An acceptor in a spherical valence band under uniaxial strain

The Luttinger parameters are γ₁ = 1 and γ₂ = γ₃ = 0.25. With spin-3/2 matrices J, in effective atomic units, H = 0.8125p² − 0.25(p·J)² − 0.05J_z² − 1/r. Enclose E, the lowest level with F_z = L_z + J_z = 3/2 and even parity, in the 3D continuum.

Bounds are rounded outwards (lower ones down, upper ones up). Gaps and percentages come from the printed numbers.

The bands' inverse masses are 0.5 and 1.5. At p = 0 the states J_z = 3/2, 1/2, −1/2, −3/2 have energies −0.1125, −0.0125, −0.0125 and −0.1125, so the lowest edge is E₀ = −0.1125. The kinetic energy is ½p·Gp for a 12×12 matrix G, whose symmetric choice has eigenvalues 0 (×4), 1.25 (×6) and 2.25 (×2). The momenta commute, so ½iε_abc J_c can be added to G_ab for free, which makes them 0.5 (×10) and 3.5 (×2).

The kinetic energy is at least 0.25p², and the sector's lowest Coulomb level has n = 1, so E ≥ −1/(2·0.5·1²) − 0.1125 ≥ −1.1125. From above, the trial function e^(−λr) with nℓ, m, spin = 1s, 0, 3/2 has ⟨H⟩ = 0.5λ² − λ − 0.1125, and λ = 1 gives E ≤ −0.6125.

To prove E ≥ ε, show that H − ε has no negative eigenvalue. For a share t of the kinetic energy, write H − ε = [t(p² + λ²)/2 − 1/r] + W. The bracket is diagonal in the Sturmians, which are Coulomb functions with the common exponent λ and ⟨1/r⟩ = 1. Its entries are tλn − 1, with n = radial nodes + ℓ + 1, so only the first few are negative. W is a sum of squares ‖Xψ‖². Projecting each Xψ on a few Sturmians can only lower it, and leaves a finite matrix (Bazley–Fox).

Take t = 0.49, λ = 1.7 and ε = −0.8206, so that W = ½p·(G − 0.49)p + diag(0.00005, 0.10005, 0.10005, 0.00005). Drop the last term, which is positive. Let c₁ to c₁₀ be ψ's coefficients on (nℓ, m, spin) = (1s, 0, 3/2), (2s, 0, 3/2), (3s, 0, 3/2), (3d, 2, −1/2), (3d, 1, 1/2), (3d, 0, 3/2), (4s, 0, 3/2), (4d, 2, −1/2), (4d, 1, 1/2), (4d, 0, 3/2). The bracket is nonnegative on all others, and on these it gives
  −0.167c₁² + 0.666c₂² + 1.499c₃² + 1.499c₄² + 1.499c₅² + 1.499c₆² + 2.332c₇² + 2.332c₈² + 2.332c₉² + 2.332c₁₀².
Projected on n ≤ 3, the term in p·(G − t)p adds
  0.3902(c₁ + (√2/3)c₂ − (√3/3)c₃ + 1.132c₄ − 1.132c₅ + (50√6/153)c₆ − (1/3)c₇ + 0.4622c₈ − 0.4622c₉ + 0.3268c₁₀)²
  + 0.4335(c₂ − (√2/2)c₇ + (50/51)c₈ − (50/51)c₉ + (25√2/51)c₁₀)²
  + 0.02020(c₄ − (50/101)c₅ + (25√2/101)c₆ + (√6/6)c₈ − 0.2021c₉ + 0.1429c₁₀)²
  + 0.01525(c₅ − 0.2341c₆ + (√6/6)c₉ − 0.09559c₁₀)²
  + 0.01189(c₆ + (√6/6)c₁₀)²
  + 0.01683(c₈ − (50/101)c₉ + (25√2/101)c₁₀)²
  + 0.01271(c₉ − 0.2341c₁₀)²
  + 0.009907(c₁₀)².
The sum has the diagonal 0.223, 1.19, 1.63, 2.02, 2.02, 1.76, 2.59, 2.85, 2.85, 2.60. Eliminating c₁₀ down to c₁ gives the pivots 2.60, 2.80, 2.73, 2.50, 1.75, 1.92, 1.83, 1.57, 0.968, 0.027. With no negative pivots, E ≥ −0.8206.

Now every square is projected on n ≤ N + 1 and ℓ ≤ max ℓ + 1. The upper bound is Rayleigh–Ritz's on n ≤ N, with its own λ, and both are checked in interval arithmetic.
N | max ℓ | functions | λ | t | lower | upper | gap/binding | seconds, given λ
1 | 0 | 1 | 1.7 | 0.47 | −0.807 | −0.61 | 0.31 | 0.1
2 | 1 | 2 | 1.6 | 0.49 | −0.780 | −0.61 | 0.27 | 0.1
3 | 2 | 6 | 1.6 | 0.49 | −0.764 | −0.7447 | 0.030 | 0.2
5 | 4 | 18 | 1.6 | 0.49 | −0.7574 | −0.7520 | 0.0084 | 0.2
7 | 5 | 34 | 1.6 | 0.49 | −0.7554 | −0.75327 | 0.0033 | 0.2
10 | 6 | 74 | 1.6 | 0.49 | −0.75437 | −0.75353 | 0.0013 | 0.2
14 | 7 | 122 | 1.6 | 0.49 | −0.75396 | −0.753620 | 5.3e-4 | 0.3
20 | 8 | 242 | 1.6 | 0.49 | −0.75377 | −0.753644 | 2.0e-4 | 0.5
28 | 10 | 442 | 1.6 | 0.49 | −0.753696 | −0.753648 | 7.5e-5 | 1
36 | 12 | 698 | 1.6 | 0.49 | −0.753672 | −0.753648 | 3.7e-5 | 3
The binding energy obeys 0.641148 ≤ E₀ − E ≤ 0.641172, and relative gaps use its lower end. The earlier lower bounds fall short of the best upper one by 56% (heaviest mass) and 10% (the worked projection).

Keeping only the lowest angular momenta, at N = 20 and the same λ, with t searched afresh:
max ℓ | its weight in ψ at N = 36 (uncertified) | lower | upper
0 | 0.90178 | −0.764 | −0.61
2 | 0.09821 | −0.75377 | −0.753629
4 | 9.7e-6 | −0.75377 | −0.753644
6 | 8.1e-10 | −0.75377 | −0.753644

The best Ritz function's moments (uncertified), with the first trial's in brackets, are ⟨1/r⟩ ≈ 1.30 (1.00), ⟨r⟩ ≈ 1.20 (1.50), ⟨p²⟩ ≈ 2.06 (1.00), ⟨J_z⟩ ≈ 1.39 (1.50) and ⟨J_z²⟩ ≈ 2.10 (2.25).

Varying the coefficient of J_z²:
coefficient of J_z² | E₀ | binding at least | at most
0 | 0 | 0.64926 | 0.64932
−0.025 | −0.05625 | 0.64504 | 0.64510
−0.05 | −0.1125 | 0.64114 | 0.64118
−0.1 | −0.225 | 0.63415 | 0.63421
−0.2 | −0.45 | 0.62272 | 0.62278

The sector's lowest level of H + gJ_z² is concave in g, and its slope is the mean ⟨J_z²⟩. So the chords between lower bounds at ±g and E ≤ −0.753648 enclose that mean.
g | lower at g | lower at −g | mean ≥ | ≤
0.01 | −0.732697 | −0.774692 | 2.0951 | 2.1044
0.002 | −0.749474 | −0.757873 | 2.087 | 2.113
0.0002 | −0.753252 | −0.754091 | 1.98 | 2.22